Weighted cluster bounds for the spinless t–V model on the square lattice at n = 1/2

Spinless fermions move on an infinite two-dimensional lattice. The bond vectors, in the lattice basis, are (1,0), (0,1). Each site has four bonds.

  H = Σ_bonds [−t T_ij + V q_i q_j],

with T_ij = c†_i c_j + h.c. and q_i = n_i − ½. Here t = 1 and V = 0.5. There are n = 1/2 fermions per site, and e is the ground-state energy per site. How well do clusters of 2 to 14 sites bound e from below?

Bounds are rounded outwards (lower ones down, upper ones up), and a tiny safety margin can shift even round values. Unless stated otherwise, gaps and percentages come from the printed numbers.

Single bonds. First write H as a sum of two-site operators h.
  2 per cell: h = −T_12 + 0.5 q_1 q_2. With N = 0 to 2 fermions the lowest levels are 0.125, −1.125 and 0.125.
The minima add, so e ≥ 2 × (−1.125) = −2.2500.

Upper bounds come from trial states. Uncorrelated sites, filled at random, have energy 0. A Hartree–Fock state in a doubled cell (densities that differ by up to 0.33 on equivalent sites) gives e ≤ −0.8581. Separate strips holding 9/10 of the bonds, in matrix-product states of bond dimension 50, give e ≤ −0.8129. A gap is the distance from a lower bound to −0.8581, relative to the energy 0.8581 gained over the uncorrelated sites.

Anderson's clusters. Averaging a ground state over the lattice's symmetries keeps its energy and gives equivalent terms equal means. So if a cluster operator h has the same total coefficient, for each type of term, as one cell of H, then e = ⟨h⟩, which is at least the lowest level λ of h over all sectors of particle number. Particle–hole symmetry makes a chemical potential unnecessary. A cluster's means refer to the lowest state of h, or to a mixture if there are several. The table gives the lower bound on e when each total is shared equally, and when the shares are optimized. Sites are named by position, so 10 is the site at (1,0).
row | sites | shape | bonds | largest sector | equal weights | optimized | gap | seconds
(a) | 00 01 10 | path | 2 | 3 | −1.5448 | −1.5448 | 80% | <0.1
(b) | 00 01 10 11 | 4-ring | 4 | 6 | −1.1328 | −1.1328 | 32% | <0.1
(c) | 00 01 02 11 | star | 3 | 6 | −1.2501 | −1.2501 | 46% | <0.1
(d) | 00 01 02 10 11 | 4-ring, one dangling site | 5 | 10 | −1.2156 | −1.1117 | 30% | <0.1
(e) | 01 10 11 12 21 | star | 4 | 10 | −1.0800 | −1.0800 | 26% | <0.1
(f) | 00 01 02 10 11 12 | two 4-rings | 7 | 20 | −1.1929 | −1.0921 | 27% | <0.1
(g) | 01 02 10 11 12 21 | 4-ring, two dangling sites | 6 | 20 | −1.1404 | −1.0733 | 25% | <0.1
(h) | 00 01 02 10 11 12 21 | two 4-rings, one dangling site | 8 | 35 | −1.1674 | −1.0694 | 25% | <0.1
(i) | 00 01 02 10 11 12 20 21 | three 4-rings | 10 | 70 | −1.0942 | −1.0152 | 18% | 0.1
(j) | 01 02 10 11 12 13 21 22 | two 4-rings, two dangling sites | 9 | 70 | −1.2076 | −1.0693 | 25% | 0.1
(k) | 00 01 02 10 11 12 20 21 22 | four 4-rings | 12 | 126 | −1.0374 | −0.9851 | 15% | <0.1
(l) | 01 02 03 10 11 12 13 21 22 | three 4-rings, one dangling site | 11 | 126 | −1.1151 | −1.0137 | 18% | 0.4
(m) | 01 02 03 10 11 12 13 21 22 23 | four 4-rings, one dangling site | 13 | 252 | −1.0488 | −0.9806 | 14% | 0.4
(n) | 01 02 10 11 12 13 20 21 22 31 | three 4-rings, two dangling sites | 12 | 252 | −1.0990 | −1.0075 | 17% | 0.3
(o) | 00 01 02 03 10 11 12 13 20 21 22 23 | six 4-rings | 17 | 924 | −1.0537 | −0.9734 | 13% | 0.8
(p) | 01 02 03 10 11 12 13 14 21 22 23 32 | four 4-rings, three dangling sites | 15 | 924 | −1.0217 | −0.9619 | 12% | 1
(q) | 01 02 03 10 11 12 13 20 21 22 23 30 31 32 | seven 4-rings | 20 | 3432 | −1.0037 | −0.9437 | 10% | 2
(r) | 01 02 03 10 11 12 13 14 20 21 22 23 31 32 | six 4-rings, one dangling site | 19 | 3432 | −1.0350 | −0.9506 | 11% | 16
With equal weights (d), (f), (g), (h), (i), (j), (l), (m), (n), (o) and (r) each lose to some smaller cluster. Optimized, (k) with 9 sites beats every equal-weight row. At equal size, optimized (e) beats (d), (g) beats (f) and (p) beats (o) despite having fewer bonds.

Number the sites as listed, from 1. Row (d) has bonds 12 14 23 25 45. Its optimized weights round to
  h = −0.95(T_12 + T_25)/2 − 0.93(T_14 + T_45)/2 − 0.12 T_23 + 0.87(q_1 q_2 + q_2 q_5)/2 + 0.25(q_1 q_4 + q_4 q_5)/2 − 0.12 q_2 q_3.
With 0, 1, 2, … fermions the lowest levels are about 0.25, −0.97, −1.112, −1.112, −0.97, 0.25. The proved minimum gives e ≥ −1.1118. A separate certificate, not shown, has less rounded coefficients, and its own minimum over all particle numbers gives −1.1117.

Row (f) has bonds 12 14 23 25 36 45 56. Its optimized weights round to
  h = −0.98(T_12 + T_23 + T_45 + T_56)/4 − 0.51(T_14 + T_36)/2 − 0.51 T_25 + 0.77(q_1 q_2 + q_2 q_3 + q_4 q_5 + q_5 q_6)/4 − 0.07(q_1 q_4 + q_3 q_6)/2 + 0.3 q_2 q_5.
The levels are about 0.25, −0.78, −1.04, −1.092, −1.04, −0.78, 0.25. The proved minimum gives e ≥ −1.0925. A separate certificate with less rounded coefficients gives −1.0921.

Row (g) has bonds 12 14 25 34 45 46. Its optimized weights round to
  h = −0.04(T_12 + T_25)/2 − 0.96(T_14 + T_45)/2 − (T_34 + T_46)/2 − 0.04(q_1 q_2 + q_2 q_5)/2 + 0.66(q_1 q_4 + q_4 q_5)/2 + 0.38(q_3 q_4 + q_4 q_6)/2.
The levels are about 0.25, −1.072, −1.073, −1.065, −1.073, −1.072, 0.25. The proved minimum gives e ≥ −1.0733.

Row (k) has bonds 12 14 23 25 36 45 47 56 58 69 78 89. In its certificate, h is the sum over rows of the coefficient times the average of the operators.
operators | equal share | mean at equal shares (uncertified) | optimized coefficient, rounded
T_ij, total −2:
  T_12, T_14, T_23, T_36, T_47, T_69, T_78, T_89 | 2/3 | 0.53 | −0.92
  T_25, T_45, T_56, T_58 | 1/3 | 0.34 | −1.08
q_i q_j, total 1:
  q_1 q_2, q_1 q_4, q_2 q_3, q_3 q_6, q_4 q_7, q_6 q_9, q_7 q_8, q_8 q_9 | 2/3 | −0.12 | 0
  q_2 q_5, q_4 q_5, q_5 q_6, q_5 q_8 | 1/3 | −0.08 | 1
The levels are about 0.25, −0.65, −0.81, −0.969, −0.985, −0.985, −0.969, −0.81, −0.65, 0.25. The proved minimum gives e ≥ −0.9851. Equal weights let ⟨T_12⟩ exceed ⟨T_25⟩ by 0.19, and the optimum brings both to about 0.45.

Reweighting (k) gains 0.0523, or 29% of its gap at equal weights. By the unrounded bounds of separate runs, reweighting only T_ij gives 72% of that gain and only q_i q_j gives 34%.

The gap 0.1270 of (k) splits among the terms of H by the difference of their uncertified means:
term | coefficient per site | mean in the bound | in the best trial state | part of the gap
T_ij | −2 | 0.4506 | 0.3958 | 0.110
q_i q_j | 1 | −0.0838 | −0.0665 | 0.017

Result: −0.9437 ≤ e ≤ −0.8581, a gap of 10%. The lower bound comes from row (q), by a separate certificate that is not shown.